Casimir bounds for Fe₆ as an offset stack of two triangles

All 6 sites are Fe³⁺ (s = 5/2). H = Σ J Sᵢ·Sⱼ over 9 bonds (model values, cm⁻¹):
J = 40 on 3–4
J = 20 on 2–4, 3–5
J = 10 on 1–2, 1–3, 2–3, 4–5, 4–6, 5–6
Bound E₀, the lowest of its 46,656 energies, by splitting H into solvable pieces.

Bounds are rounded outwards (lower ones down, upper ones up). Gaps, the slack and its shares come from the printed numbers.

If H is a sum of pieces, E₀ is at least the sum of their lowest eigenvalues. S(A) sums the spins on the sites A, so S(A)² = Σ s(s+1) + 2Σ Sᵢ·Sⱼ. Two such spins of sizes a and b, coupled to c (written a ⊗ b → c), have S(A)·S(B) = [c(c+1) − a(a+1) − b(b+1)]/2. Images are under (1 6)(2 5)(3 4).

Minimizing each bond, E₀ ≥ −6×10×(5/2)×(5/2 + 1) − 2×20×(5/2)×(5/2 + 1) − 40×(5/2)×(5/2 + 1) = −1225. That would need S₃·S(1,2,4,5) = −4×8.75 = −35, below its minimum −27.5.

A star is a site with some of its neighbours. A linear program shares the couplings among stars:
  10 S₃·S(1,2,4,5) ≥ −10×(5/2)×(10 + 1) = −275; likewise S₄·S(2,3,5,6)
  10 S₂·S(1,4) ≥ −10×(5/2)×(5 + 1) = −150; likewise S₅·S(3,6)
  20 S₃·S₄ ≥ −20×(5/2)×(5/2 + 1) = −175
Pairs in several pieces get their full J: 2×10 = 20 on 2–4; 20 + 2×10 = 40 on 3–4 (and pairs equivalent by symmetry). So E₀ ≥ −2×275 − 2×150 − 175 = −1025. No weights do better: ⟨Sᵢ·Sⱼ⟩ = −8.75 on 1–2, 3–4, 5–6; −6.25 on 1–3, 2–3, 2–4, 3–5, 4–5, 4–6 obeys all such inequalities at this energy. But it makes S(1,2,3)² = 26.25 + 2×(−8.75 − 2×6.25) = −16.25, below its minimum 0.75.

Adding triangles:
  5 S(1,2,3)² ≥ 5×(1/2)×(3/2) = 3.75; likewise S(4,5,6)²
  20 S₃·S(4,5) ≥ −20×(5/2)×(5 + 1) = −300; likewise S₄·S(2,3)
Pairs in several pieces get their full J: 2×20 = 40 on 3–4 (and pairs equivalent by symmetry). Subtract the squares' s(s+1) terms, 30×8.75 = 262.5. So E₀ ≥ 2×3.75 − 2×300 − 262.5 = −855. Bicliques such as S(1,4)·S(2,3) gain nothing.

S(A)², S(B)² and S(A)·S(B) commute, so mixed pieces are solvable too, bonded or not:
  10 S₁·S(2,3) ≥ −10×(5/2)×(5 + 1) = −150; likewise S₆·S(4,5)
  20 S₃·S(4,5) + 5 S(4,5)² is least at 5/2 ⊗ 5 → 5/2: 20×(−15) + 5×30 = −150 [2 images]
Pairs in several pieces get their full J: 2×20 = 40 on 3–4 (and pairs equivalent by symmetry). Subtract the squares' s(s+1) terms, 20×8.75 = 175. So E₀ ≥ −2×150 − 2×150 − 175 = −775.

Any state's mean energy bounds E₀ from above. A collinear state with 2, 3, 6 down frustrates 2–3, 4–5 and gives −250 − 2×125 − 4×62.5 + 2×62.5 = −625. In a coupled state Sᵢ acts as gᵢS(A) (projection theorem), with g = 1 at first. Joining A to B adds the energy K times the product S(A)·S(B), where K = Σ J gᵢgⱼ over the bonds between them:
  Align S(1,4) to 5: g = 1/2.
  Align S(3,6) to 5: g = 1/2.
  S(1,4) with S₂, 5 ⊗ 5/2 → 5/2: product (8.75 − 30 − 8.75)/2 = −15, K = 10×(1/2) + 20×(1/2) = 15, energy −225; g scales by (30 − 15)/8.75 = 12/7 and −5/7.
  S(1,2,4) with S₅, 5/2 ⊗ 5/2 → 5: product (30 − 8.75 − 8.75)/2 = 6.25, K = 10×(6/7) = 60/7, energy 375/7; g scales by 1/2 and 1/2.
  S(1,2,4,5) with S(3,6), 5 ⊗ 5 → 0: product (0 − 30 − 30)/2 = −30, K = 2×10×(3/7)×(1/2) + 10×(−5/14)×(1/2) + 40×(3/7)×(1/2) + 20×(1/2)×(1/2) + 10×(1/2)×(1/2) = 130/7, energy −3900/7.
So E₀ ≤ −225 + 375/7 − 3900/7 = −5100/7, with S = 0.

method | certified E₀ | relative gap to −740.84
9 bonds | ≥ −1225.00 | 65%
+ 32 stars | ≥ −1025.00 | 38%
+ 4 triangles | ≥ −855.00 | 15%
+ 3 bicliques | ≥ −855.00 | 15%
4 pieces as above | ≥ −775.00 | 4.6%
SDP, ⟨O†O⟩ ≥ 0 for O linear in the spins (9 moments, <0.1 s) | ≥ −875.01 | 18%
SDP, O quadratic (75 moments, <0.1 s) | ≥ −741.55 | 0.096%
collinear | ≤ −625.00 | 16%
coupled | ≤ −728.57 | 1.7%
diagonalization (blocks ≤ 609, 0.5 s) | −740.85 to −740.84 | 0

Uncertified ⟨Sᵢ·Sⱼ⟩, averaged over images, in the ground state (coupled state in brackets): −7.81 (−7.50) on 1–2, −6.29 (−6.43) on 1–3, 5.85 (5.36) on 2–3, −6.97 (−7.50) on 2–4, −7.43 (−6.43) on 3–4. The last split's slack, −740.84 + 775 = 34.16, divides among its pieces by how far their means in that state (from unrounded correlations) exceed their minima:
piece | mean | minimum | share with images
10 S₁·S(2,3) | −141.0 | −150 | 53%
20 S₃·S(4,5) + 5 S(4,5)² | −141.95 | −150 | 47%

Diagonalization finds S = 0 for the ground state. It puts other total spins, led by 1, above −733.22, so at least 7.62 cm⁻¹ higher.